11 + 8 unequal charges on the sphere S² with the Coulomb repulsion 1/r

19 classical particles lie on the unit sphere in ℝ³: 11 of kind A with charge q = 1 and 8 of kind B with charge q = 3. A pair at chord distance r has the energy qq′ times 1/r. Enclose the lowest total energy E₀.

Bounds are rounded outwards (lower ones down, upper ones up). Unless stated otherwise, gaps come from the printed bounds.

With t = x·y = 1 − r²/2, two unit charges have f(t) = 1/(2 − 2t)^(1/2). The zonal polynomials of S² are P₁ = t, P₂ = (3t² − 1)/2, P₃ = (5t³ − 3t)/2, P₄ = (35t⁴ − 30t² + 3)/8, … By the addition theorem, Σ_ij z_i z_j P_k(t_ij) ≥ 0 for any weights z.

First take z = q. Then any h = Σ c_k P_k ≤ f with c₁, c₂, … ≥ 0 gives E₀ ≥ [1225c₀ − 83h(1)]/2, as Σq = 35 and Σq² = 83. That is the Delsarte–Yudin problem for M = 1225/83 ≈ 14.759 equal particles. If their low multipoles vanished, a particle's partners would have Σ t^j = M⟨t^j⟩ − 1, with the uniform average ⟨t^j⟩, that is −1, 3.9197, −1, 1.9518, −1, 1.1084, … The best h of degree m touches f at the nodes t of their Gauss or Radau rule, with weights w, and proves 41.5 Σ w f. The table uses the unrounded t and w.
m | t (w) | f(t) | lower bound
1 | −0.073 (13.76) | 0.6827 | 389.8
2 | −1 (3.38), 0.229 (10.38) | 0.5000, 0.8052 | 417.0
3 | −0.622 (6.62), 0.436 (7.14) | 0.5552, 0.9417 | 431.59
4 | −1 (1.4), −0.389 (6.6), 0.515 (5.76) | 0.5000, 0.6001, 1.015 | 435.98
5 | −0.840 (2.98), −0.227 (5.66), 0.546 (5.11) | 0.5213, 0.6383, 1.049 | 437.22

A single h touches f at the same t for all pairs, whatever their charges. Instead give pairs of the kinds a and b their own h_ab = c_ab + Σ G_k[a, b] P_k ≤ f. If the matrices G_k are positive semidefinite, each multipole term T_k = ½ Σ_ij q_i q_j G_k[a_i, a_j] P_k(t_ij) is nonnegative, and E is a constant plus Σ_pairs qq′(f − h_ab) + Σ T_k. A certificate of degree 4, checked in interval arithmetic, is
h_AA = 0.85249 + 0.6217 P₁ + 0.4061 P₂ + 0.2464 P₃ + 0.1095 P₄
h_AB = 0.84459 + 0.5678 P₁ + 0.3338 P₂ + 0.1656 P₃ + 0.055 P₄
h_BB = 0.82939 + 0.5186 P₁ + 0.2744 P₂ + 0.1129 P₃ + 0.0277 P₄
The G_k pass an exact positivity test, with determinants 1.7×10⁻⁵, 1.1×10⁻⁵, 0.00040, 8.2×10⁻⁶. The constant is qq′c_ab for each pair, less ½q² Σ_k G_k[a, a] for each particle:
E₀ ≥ 55 × 0.85249 + 264 × 0.84459 + 252 × 0.82939 − 5.5 × 1.3837 − 36 × 0.9336 = 437.64504.

Semidefinite programs give the best certificates. The middle columns are the dual optimum's nearest shell with at least 0.05 partners, as t (partners), and are uncertified.
degree | A around A | A around B | B around B | lower bound | seconds
1 | 0.01 (10) | −0.05 (11) | −0.114 (7) | 390.0 | 0.08
2 | 0.345 (8.32) | 0.26 (7.87) | 0.166 (5.48) | 417.5 | 0.1
4 | 0.687 (4.79) | 0.557 (3.96) | 0.404 (3.51) | 437.72 | 0.2
5 | 0.757 (3.32) | 0.6 (3.65) | 0.411 (3.28) | 439.85 | 0.2
7 | 0.786 (1.61) | 0.624 (4.4) | 0.399 (2.63) | 440.510 | 0.3
12 | 0.773 (1.3) | 0.633 (4.52) | 0.441 (1.9) | 440.758 | 0.7
20 | 0.773 (1.31) | 0.633 (4.5) | 0.44 (1.92) | 440.759 | 1.2

The best of 800 numerical descents (point group C2) has its nearest pairs in these ranges (up to four in a row).
pairs | t (partners) | energy of all such pairs
A around A | 0.81 to 0.73 (2.55), 0.32 to 0.28 (0.73), 0.19 to 0.18 (0.73), 0.04 (0.55) | 46.602
A around B | 0.67 to 0.6 (3.25), 0.25 to −0.03 (3.25), −0.14 to −0.22 (0.75), −0.36 to −0.43 (1.25) | 211.289
B around B | 0.48 to 0.41 (2.75), −0.16 to −0.24 (1.5), −0.55 to −0.56 (1), −0.62 to −0.63 (1) | 183.049
So 440.759 ≤ E₀ ≤ 440.940. Relative to the correlation energy (the 130.1 saved over random positions), the gap is 2.9% with a single h of degree 5, and with matrices 39% at degree 1, 18% at 2, 2.5% at 4, 0.84% at 5, 0.33% at 7, 0.14% at 12 and 0.14% at 20.

From unrounded values, the last gap comes from f − h on AB pairs (27%), T₂ (26%), f − h on AA pairs (11%), f − h on BB pairs (8%) and other terms, each no larger (28% in all). In the degree-20 certificate, the top eigenvectors of G₁, G₂, …, times the charges, weight a B 2.63, 2.27, 1.83, 1.31, 0.73, 0.06, −0.67, −1.54 times as much as an A, against the charge ratio 3.